Is Seidl's plan optimal for five particles with a Lorentzian repulsion?

On a continuous line, the unit cells from x = 0 to 12 have constant densities ρ = A 0.1, B 0.2, C 0.2, D 0.2, E 0.3, F 0.5, G 0.8, H 0.9, J 0.8, K 0.5, L 0.3, M 0.2. Pairs at distance d repel with w = 25/(d² + 25). V is the least mean repulsion of any plan, a joint distribution of the 5 positions with density ρ.

Bounds on V are rounded outwards (lower ones down, upper ones up), and percentages come from the printed numbers. Numbers after “at least” are rounded down, and those after “within” up.

With ∫xρ = 34.6 and ∫x²ρ ≈ 272.6667, the mean d² of a pair is at most (1/2)(272.6667 − 1197.16/5) ≈ 16.617, which would need a fixed centre of mass. As w is falling and convex in d², V ≥ 6.007.

The running totals of ρ are 0.1, 0.3, 0.5, 0.7, 1, 1.5, 2.3, 3.2, 4, 4.5, 4.8, 5. Seidl's plan puts particles where they reach t, t + 1, t + 2, t + 3 and t + 4, for t uniform in (0, 1), moving linearly through
t | positions | repulsion, at the unrounded positions
0 | 0, 5, 6.63, 7.78, 9 | 6.379
0.1 | 1, 5.2, 6.75, 7.89, 9.2 | 6.623
0.2 | 1.5, 5.4, 6.88, 8, 9.4 | 6.736
0.3 | 2, 5.6, 7, 8.13, 9.6 | 6.853
0.5 | 3, 6, 7.22, 8.38, 10 | 7.108
0.7 | 4, 6.25, 7.44, 8.63, 10.67 | 7.243
0.8 | 4.33, 6.38, 7.56, 8.75, 11 | 7.243
1 | 5, 6.63, 7.78, 9, 12 | 7.108
Integrating over t gives V ≤ 6.9869. The plan would be optimal if w were convex in d, but w is concave below d ≈ 2.89. The tangent at d = 5 stays under w down to 0, and using it on that stretch makes w convex and gives V ≥ 6.6503. The two differ because neighbours come within 1.13.

A plan on cell centres becomes a continuous one, with the same distances, when all particles slide together across their cells. This one gives V ≤ 6.987:
probability | cells | d | repulsion, rounded
0.1 | AGGJK | 6, 6, 8, 9, 0, 2, 3, 2, 3, 1 | 6.493
0.2 | BGGJK | 5, 5, 7, 8, 0, 2, 3, 2, 3, 1 | 6.775
0.2 | CFHJK | 3, 5, 6, 7, 2, 3, 4, 1, 2, 1 | 6.975
0.2 | DGHHM | 3, 4, 4, 8, 1, 1, 5, 0, 4, 4 | 6.878
0.3 | EFHJL | 1, 3, 4, 6, 2, 3, 5, 1, 3, 2 | 7.373

For a lower bound, take any plan and round each coordinate up or down at random, independently and without bias, to a mesh of spacing h. That adds a variance of h²/6 on average, so if w″ ≤ κ the repulsion rises by at most κh²/6 for each pair, or 5κh²/3 in all. Here w″ peaks at d² = 25, and κ = 0.02 suffices. Whatever the plan, each cell's weight goes equally to its ends, giving node occupations m. So for any potential u on the nodes, the rounded plan costs at least the mesh bound, Σmu + min(repulsion − Σu), minimized over all their configurations. For h = 1, with an optimal u rounded:
x = 0, 1, 2, 3, 4, 5, 6, 7, 8, 9, 10, 11, 12: m = 0.05, 0.15, 0.2, 0.2, 0.25, 0.4, 0.65, 0.85, 0.85, 0.65, 0.4, 0.25, 0.1; u = 0, 0.27, 0.587, 0.966, 1.381, 1.742, 1.987, 2.109, 2.053, 1.839, 1.476, 1.06, 0.661
Rounded down, Σmu is 8.3392 and the minimum is −1.4199, with particles at 4, 6, 8, 8 and 11.

Finer meshes, with upper bounds from sliding plans across cells of side h (the best of which stands for V in gap/V), give
h | nodes | mesh bound | 5κh²/3, rounded up | V ≥ | V ≤ | gap/V | time
1 | 13 | 6.919 | 0.034 | 6.885 | 6.987 | 1.5% | 0.05 s
1/2 | 25 | 6.9489 | 0.0084 | 6.9405 | 6.9658 | 0.36% | 0.3 s
1/4 | 49 | 6.9563 | 0.0021 | 6.9542 | 6.9606 | 0.092% | 3 s

In the finest mesh plan, particles can coincide, and the centre of mass has variance 0.19, against 0.45 in Seidl's. A particle's mean distance to its nearest neighbour, by its cell, is (uncertified)
cell | A | B | C | D | E | F | G | H | J | K | L | M
Seidl's plan | 4.60 | 3.90 | 3.30 | 2.62 | 1.94 | 1.43 | 1.17 | 1.16 | 1.17 | 1.43 | 1.94 | 2.63
mesh plan | 5.06 | 4.53 | 3.75 | 3.06 | 0.92 | 0.97 | 0.70 | 0.39 | 0.73 | 0.88 | 2.38 | 3.61

The best of these bounds are 6.9542 ≤ V ≤ 6.9606, so Seidl's plan is too high by at least 0.37%. Changing the range in w = s/(d² + s), and taking the better of the mesh h = 1/4 and the bounds from Seidl's plan:
s | V ≥ | V ≤ | Seidl's plan | which is
2.25 | 2.6664 | 2.6859 | 2.6859 | within 0.74%, but not proved optimal
9 | 5.12406 | 5.13486 | 5.13622 | too high by at least 0.026%
64 | 8.2984 | 8.3022 | 8.3417 | too high by at least 0.47%
225 | 9.3661 | 9.3677 | 9.3973 | too high by at least 0.31%